Lehmann's bounds on two ¹A₁ levels of two electrons on five charges 3/4 (centred tetrahedron, R = 2.5 bohr)

Two electrons move in the continuum around fixed point charges: X(2), X(3), X(4) and X(5) form a regular tetrahedron, at a distance R from X(1) at its centre, where R = 2.5. In atomic units Ĥ = h₁ + h₂ + 1/r₁₂, with h = −∇²/2 − (3/4)/r_X(1) − (3/4)/r_X(2) − (3/4)/r_X(3) − (3/4)/r_X(4) − (3/4)/r_X(5). Energies omit the Coulomb energy among the centres, 4·(9/16)/2.5 + 6·(9/16)/4.082 ≈ 1.727. The point group is Td, with X(1) at (0, 0, 0) and X(2) at (1.44, 1.44, 1.44) and the others placed by symmetry. In the sector ¹A₁ (totally symmetric), the levels are E₀ ≤ E₁ ≤ …, with each multiplet counted once. Enclose the lowest few together.

Energy bounds are rounded outwards (lower ones and ρ down, upper ones up), and certified gaps are rounded up. The height above E₀ and its percentage come from the printed bounds.

The states of h below −0.359 are counted by the eigenvalues above 1 of its Birman–Schwinger kernel. Expanding that in 1425 Sturmians, with a bound on the rest, shows that eigenvalue number 27 is at most 0.956, so there are only 26: 4×a₁ + 5×t₂ + 2×e + t₁. Gaussian orbitals |i⟩ approximate those, and 2×t₂ + 2×a₁ + e more, marked °, allow for correlation. Bounds on their residuals prove h ≥ Σ eᵢ|i⟩⟨i| − 0.359(1 − P), where P projects on all 36. These are the main ones used below, with their radius about the centre of charge, their mean inverse distance from each kind of centre (which shows where they sit) and their e:

orbital | √⟨r²⟩ | ⟨1/r_X(1)⟩ | ⟨1/r_X(2)⟩ | e
1a₁ | 1.84 | 0.85 | 0.41 | −1.4602
1t₂ | 2.78 | 0.43 | 0.42 | −1.0618
2a₁ | 3.34 | 0.59 | 0.35 | −0.8357
2t₂ | 3.55 | 0.34 | 0.32 | −0.7009
3a₁ | 5.2 | 0.26 | 0.27 | −0.5121
4a₁ | 5.9 | 0.26 | 0.21 | −0.4389
5a₁° | 4.7 | 0.38 | 0.41 | −0.2669

Without repulsion a configuration has its bare energy, the sum of its e. A state with an electron outside P is only known to lie above −1.4602 − 0.359 = −1.8192, a ceiling on every bound from these orbitals. Bazley's projection restores part of the repulsion: by Cauchy–Schwarz, 1/r₁₂ is at least the operator that is (Q r₁₂ Q)⁻¹ on a set Q of configurations and 0 elsewhere, so that replacement lowers every level.

Alone in Q, a configuration is lifted by 1/⟨r₁₂⟩, which is less than its true ⟨1/r₁₂⟩, while the others stay at their bare energies. The lowest few are:

sector | configuration | bare | ⟨r₁₂⟩ | bare + 1/⟨r₁₂⟩ | ⟨1/r₁₂⟩
¹A₁ | (1a₁)² | −1.4602 − 1.4602 = −2.9204 | 2.373 | −2.50 | 0.553
¹A₁ | 1a₁ 2a₁ | −1.4602 − 0.8357 = −2.2959 | 3.369 | −2.00 | 0.465
¹A₁ | (1t₂)² | −1.0618 − 1.0618 = −2.1236 | 3.077 | −1.80 | 0.491
¹A₁ | 1a₁ 3a₁ | −1.4602 − 0.5121 = −1.9723 | 5.121 | −1.78 | 0.251
¹A₁ | 1a₁ 4a₁ | −1.4602 − 0.4389 = −1.8991 | 5.733 | −1.72 | 0.234
¹A₁ | 1t₂ 2t₂ | −1.0618 − 0.7009 = −1.7627 | 3.809 | −1.50 | 0.372
¹A₁ | 1a₁ 5a₁° | −1.4602 − 0.2669 = −1.7271 | 4.475 | −1.50 | 0.326

That projection supplies a ρ ≤ Eₙ. Take the lowest n Ritz functions ψ of K correlated Gaussians, with upper bounds λ and residuals r = (Ĥ − λ)ψ. If their matrix of (Ĥ − x)(Ĥ − ρ) has k negative eigenvalues, then at least k levels lie between x and ρ, so Eₙ₋ₖ > x. That is Lehmann's bound. Even with half its kinetic energy, h is certified to stay above −1.83. So with T the electrons' kinetic energy and any s > 0, Ĥ + c ≥ (T + s)/2 for c = 3.66 + s/2. Dividing the product by Ĥ + c gives a weighted bound, in which (ρ + c)μ takes the place of ‖r‖² when x is near λ, for a certified μ ≥ 2⟨r|(T + s)⁻¹|r⟩. For comparison, "one by one" estimates the gap from applying that to single functions from the top down, each taking as its ρ the better of the result for the level above and Bazley's bound on it.

¹A₁ has 6·7/2 (a₁⊗a₁) + 7·8/2 (t₂⊗t₂) + 3·4/2 (e⊗e) + 1·2/2 (t₁⊗t₁) = 56 configurations. With Q made from the lowest orbitals:

orbitals | size of Q | E₀ ≥ | E₁ ≥ | E₂ ≥
1 | 1 | −2.4990 | −2.2959 | −2.1236
4 | 2 | −2.4881 | −2.2959 | −1.9723
5 | 4 | −2.4760 | −1.9723 | −1.9526
8 | 6 | −2.4748 | −1.9723 | −1.9525
13 | 10 | −2.4725 | −1.9723 | −1.9478
18 | 18 | −2.4712 | −1.9456 | ceiling
26 | 29 | −2.4707 | −1.9454 | ceiling
30 | 40 | −2.4661 | −1.9367 | ceiling
36 | 56 | −2.4624 | −1.9293 | ceiling

Take n = 2, ρ = −1.82, s = 1 and c = 4.16. In brackets is each Ritz value's gap to its weighted lower bound, with both rounded outwards:

K | λ₀ | λ₁ | seconds
4 | −2.427 (0.684) | −1.872 (0.715) | 0.5
8 | −2.443 (0.074) | −1.905 (0.473) | 1.2
16 | −2.451 (0.015) | −1.913 (0.118) | 3.8
32 | −2.4527 (0.0027) | −1.915 (0.025) | 12
64 | −2.45302 (0.00032) | −1.9163 (0.0027) | 45
128 | −2.453049 (0.000035) | −1.91639 (0.00029) | 180

At K = 128, the certified gaps compare with the estimates from the matrix's diagonal alone:

level | ‖r‖²/(ρ − λ) | unweighted gap | μ(ρ + c)/(ρ − λ) | weighted gap | one by one
E₀ | 0.0113/0.633049 ≈ 0.018 | 0.018 | 9.08×10⁻⁶·2.34/0.633049 ≈ 3.4×10⁻⁵ | 0.000035 | 3.8×10⁻⁵
E₁ | 0.00910/0.09639 ≈ 0.094 | 0.095 | 1.13×10⁻⁵·2.34/0.09639 ≈ 0.00027 | 0.00029 | 0.00027

level | leading configurations (uncertified) | best enclosure | height above E₀
E₀ | (1a₁)² 90%, 1a₁ 2a₁ 6% | [−2.453084, −2.453049] | —
E₁ | 1a₁ 2a₁ 68%, 1a₁ 3a₁ 12% | [−1.91668, −1.91639] | [0.536369, 0.536694] (±0.030%)